The lowest energy per electron in the attractive Hubbard model on the triangular necklace

Spin-½ electrons move on an infinite one-dimensional lattice with sites A, B and C in each cell. Each cell's bonds, with the far end's cell offset in brackets, are of three types:
  α (in triangles): A–B, A–C, with t = 1
  β (in triangles): B–C, with t = 1
  γ (backbone): A–A(1), with t = 0.25
Coordination numbers are 4 for A, and 2 for B and C.

  H = −Σ_bonds t T_ij + Σ_sites U d_i,

with T_ij = Σ_σ (c†_iσ c_jσ + h.c.), n_i = n_i↑ + n_i↓ and d_i = n_i↑ n_i↓. Here U = −6. What is the least x = x_c for which H + xN ≥ 0 at every electron number N? Then −x_c is the infimum of the energy per electron.

Bounds are rounded outwards (lower ones down, upper ones up), and Lanczos's values of Δ up. Percentages come from the printed bounds.

A lower bound on x_c. A pair of energy Δ shows that x_c ≥ −Δ/2. At wave number k the one-electron levels solve ε³ + (0.5 cos k)ε² − 3ε + 2 − 0.5 cos k = 0. Apply c†_A↑ c†_A↓ + c†_B↑ c†_B↓ + c†_C↑ c†_C↓, summed over the cells R with phase exp(ikR) at k = 0, to the empty lattice. Lanczos's recursion from this state has the diagonal elements −6, −96/49, ≈0.72285, ≈−2.9323, ≈−2.6840 and squared couplings 49/6, 12055/28812, ≈6.5605, ≈1.4958. Numbers marked ≈ are rounded from exact fractions, which the later steps use. Two vectors give Δ = −195/49 − √(9801/2401 + 49/6) ≤ −7.4794, and further ones −7.4902, −7.4925 and −7.4927.
A larger basis has every configuration, up to translation, that H reaches in a few steps from a pair within one site. With 147 of them, the lowest Δ is about −7.493 at k = 0, −7.491 at π/6, −7.486 at π/3, −7.480 at π/2, −7.473 at 2π/3, −7.469 at 5π/6 and −7.467 at π. At k = 0 the proved bounds are:
steps | configurations | x_c is at least
1 | 11 | 3.7411
2 | 21 | 3.7458
3 | 39 | 3.7465
Going on to 201 configurations adds nothing at this precision.
One electron at k = 0 has energy at most −2.1861, so x_c ≥ 2.1861, which is no better.

An upper bound. Spread the terms of one cell of H + xN over equivalent places in a cluster operator h, or in several (I, II, …). The whole is then a positive sum of symmetric copies of these, so if the empty state is lowest in each, it is an exact ground state. The table has the least x for which this was proved, with each type of term's total shared equally and with the shares optimized. In equal sharing, each of several clusters counts once for every symmetric copy that it has per cell. The equivalent sites are B ~ C. Sites are named by position, so B1 is site B of cell 1.
row | sites | bonds | equal weights | optimized | excess over 3.7465 | seconds
(a) | B0 C0; A0 B0; A0 A1 | 1β; 1α; 1γ | 4.702 | 4.146 | 11% | 0.1
(b) | A0 B0 C0; A0 B0 A1 | 2α 1β; 1α 1γ | 5.675 | 3.862 | 3.1% | 0.2
(c) | A0 B0 C0 A1 | 2α 1β 1γ | 4.200 | 3.766 | 0.52% | <0.1
(d) | A0 B0 C0 A1 B1 | 3α 1β 1γ | 4.147 | 3.766 | 0.52% | 0.1
(e) | A0 A1 B1 C1 A2 | 2α 1β 2γ | 4.604 | 3.756 | 0.25% | 0.1
(f) | A0 B0 C0 A1 B1 C1 | 4α 2β 1γ | 3.762 | 3.762 | 0.41% | 0.1
(g) | A0 B0 C0 A1 B1 C1 A2 | 4α 2β 2γ | 3.989 | 3.750 | 0.093% | 1
(h) | A0 B0 C0 A1 B1 C1 A2 B2 | 5α 2β 2γ | 3.963 | 3.750 | 0.093% | 4
(i) | A0 A1 B1 C1 A2 B2 C2 A3 | 4α 2β 3γ | 4.209 | 3.748 | 0.040% | 3

Row (a), with sites numbered from 1 as listed, has bonds β 12 in I, α 12 in II and γ 12 in III. At x = 4.15, take
  h on I = −T_12 − 4.691(d_1 + d_2)/2 + 3.495(n_1 + n_2)/2.
  h on II = −2 T_12 − 4.276 d_1 − 7.309 d_2 + 3.057 n_1 + 4.805 n_2.
  h on III = −0.25 T_12 − 1.724(d_1 + d_2)/2 + 1.093(n_1 + n_2)/2.
With 1, 2, … electrons the lowest levels are all positive: about 0.75, 0.004, 1.90, 2.30 on I; 1.75, 0.007, 3.90, 4.14 on II; 0.30, 0.002, 0.53, 0.46 on III. So x_c ≤ 4.15. The table's 4.146 has a separate certificate, not shown, with less rounded coefficients.

Row (b) has bonds α 12 13, β 23 in I and α 12, γ 13 in II. At x = 3.87, take
  h on I = −1.513(T_12 + T_13)/2 − T_23 − 2.95 d_1 − 10.782(d_2 + d_3)/2 + 1.998 n_1 + 6.892(n_2 + n_3)/2.
  h on II = −0.487 T_12 − 0.25 T_13 − 3.141 d_1 + 0.091 d_3 − 1.218 d_2 + 1.828 n_1 + 0.044 n_3 + 0.848 n_2.
The levels are all positive: about 1.13, 0.003, 2.11, 1.77, 4.53, 4.05 on I; 0.004, 0.01, 0.12, 0.25, 0.98, 1.17 on II. So x_c ≤ 3.87. The table's 3.862 has a separate certificate.

Row (c) has bonds α 12 13, β 23, γ 14. At x = 3.77, take
  h = −2(T_12 + T_13)/2 − T_23 − 0.25 T_14 − 6.051 d_1 + 0.051 d_4 − 12(d_2 + d_3)/2 + 3.747 n_1 + 0.023 n_4 + 7.54(n_2 + n_3)/2.
The levels are all positive: about 0.002, 0.007, 0.05, 0.12, 2.11, 2.20, 4.51, 4.62. So x_c ≤ 3.77. The table's 3.766 has a separate certificate.

Row (i) is best, and equal weights reach only 3.762. Result: 3.7465 ≤ x_c ≤ 3.748. So no larger complex can lie more than 0.0015 per electron below the best of the trial states. The upper bound comes from row (i), by a separate certificate that is not shown.